Bosons at fillings 2/3, 3/2 and 10 of the lowest Landau level, with dipolar repulsion

Spinless bosons on the infinite plane are confined to the lowest Landau level, with ν particles per flux quantum. Lengths are in magnetic lengths. Parallel dipoles stand side by side in a frozen Gaussian transverse state with oscillator length 0.1. The net contact term is tuned to zero, and the rest falls as 1/r³. The pair potential is v(r) = (4/√π) ∫₀^∞ s² exp(−s²r²) ds/(1 + 0.02s²)^(3/2). We bound ε, the least interaction energy per particle less the uniform mean field, in this projected model.

Bounds are rounded outwards: lower ones and their terms down, and upper ones (the trial states' energies) up. Gaps and percentages come from the printed numbers.

The guiding centres Rⱼ have a structure factor s = ⟨|Σⱼ exp(ik·Rⱼ)|²⟩/N ≥ 0, averaged over angles and without the mean density's peak. Write x = k² and [f] = ∫s f exp(−x/2) dx. A particle has on average aₘ = 2ν − 2(−1)ᵐ + [Lₘ] ≥ 0 partners of relative angular momentum m, with Laguerre's Lₘ(x). The statistics make aₘ = 0 for odd m. With U = v̂/(4π), ε = ε₀ + [U]/2, where ε₀ = −½∫U exp(−x/2) dx = −3.435, rounded down. Since s ≥ 0, any W ≤ U has [W] ≤ [U]. A certificate is a W whose moment the constraints bound from below. Interval arithmetic proves each inequality for all x > 0.

ν = 2/3.
W = 3.32L₀ + 0.07L₁ = 3.39 − 0.07x ≤ U

x | 0.5 | 1 | 2 | 4 | 6 | 10 | 15
U | 3.655 | 3.527 | 3.356 | 3.131 | 2.972 | 2.740 | 2.531
W | 3.355 | 3.320 | 3.250 | 3.110 | 2.970 | 2.690 | 2.340

So [W] = 6.5 − 6.78ν + 3.32a₀, and ε ≥ −3.435 + 0.990 = −2.445.

ν = 3/2.
W = −0.52L₁ + 0.07L₃ = −0.45 + 0.31x + 0.21x²/2 − 0.07x³/6 ≤ U

x | 0.5 | 1 | 2 | 4 | 7.4 | 10 | 15
U | 3.655 | 3.527 | 3.356 | 3.131 | 2.881 | 2.740 | 2.531
W | −0.270 | −0.047 | 0.497 | 1.723 | 2.866 | 1.483 | −11.55

So [W] = 0.9 + 0.9ν, and ε ≥ −3.435 + 1.125 = −2.310.

ν = 10. Use the same certificate.

So [W] = 0.9 + 0.9ν, and ε ≥ −3.435 + 4.950 = 1.515.

From above, a condensate with one vortex in each cell of area 2π has ε = νΣU(G²) exp(−G²/2), over nonzero reciprocal vectors. The triangular lattice's first shells, of six each, have G² = 4π/√3 times 1, 3 and 4, where U = 2.889, 2.323 and 2.152. The table sums all shells, unrounded. Laughlin's 1/p state has aₘ = 0 for m < p, so its energy is at most the largest that the constraints then allow.

State | ν = 2/3 | ν = 3/2 | ν = 10
triangular vortex lattice | 0.31 | 0.70 | 4.62
square vortex lattice | 0.36 | 0.80 | 5.30
domains of Laughlin's 1/2 and a vortex lattice | −0.24 (lattice at ν = 1) | 1.32 (lattice at ν = 7/4) | –

Optimized lower bounds follow, first from the pair constraints up to a given m, and last with one group of them left out.

Constraints | ν = 2/3 | ν = 3/2 | ν = 10 | Time
s ≥ 0 alone | −3.44 | −3.44 | −3.44 | –
m ≤ 1 | −2.45 | −3.44 | −3.44 | 0.03 s
m ≤ 3 | −2.45 | −2.31 | 1.54 | 0.03 s
m ≤ 5 | −2.45 | −2.19 | 1.70 | 0.04 s
m ≤ 7 | −2.45 | −2.19 | 1.70 | 0.04 s
m ≤ 11 | −2.45 | −2.17 | 1.74 | 0.05 s
m ≤ 15 | −2.45 | −2.16 | 1.74 | 0.09 s
m ≤ 19 | −2.45 | −2.16 | 1.74 | 0.1 s
m ≤ 19 without the statistics' zeros | −2.45 | −3.44 | −3.44 | –
m ≤ 19 without aₘ ≥ 0 | −2.67 | −2.29 | 1.63 | –

With gaps relative to |ε₀|:
At ν = 2/3, −2.445 ≤ ε ≤ −0.24 (64%).
At ν = 3/2, −2.16 ≤ ε ≤ 0.70 (83%).
At ν = 10, 1.74 ≤ ε ≤ 4.62 (84%).

The first amplitudes at the relaxations' optima are uncertified, and 0 means under 0.0005.

m | 0 | 2 | 4 | 6
pseudopotential Vₘ | 3.58 | 0.0544 | 0.0172 | 0.00906
ν = 2/3: aₘ with pair constraints | 0 | 4.84 | 1.55 | 0
ν = 3/2: aₘ with pair constraints | 1.87 | 10.47 | 0 | 8.32
in the best trial state | 3.48 | 9.20 | 0 | 12.86
ν = 10: aₘ with pair constraints | 21.58 | 62.65 | 0 | 80.25
in the best trial state | 23.19 | 61.31 | 0 | 85.71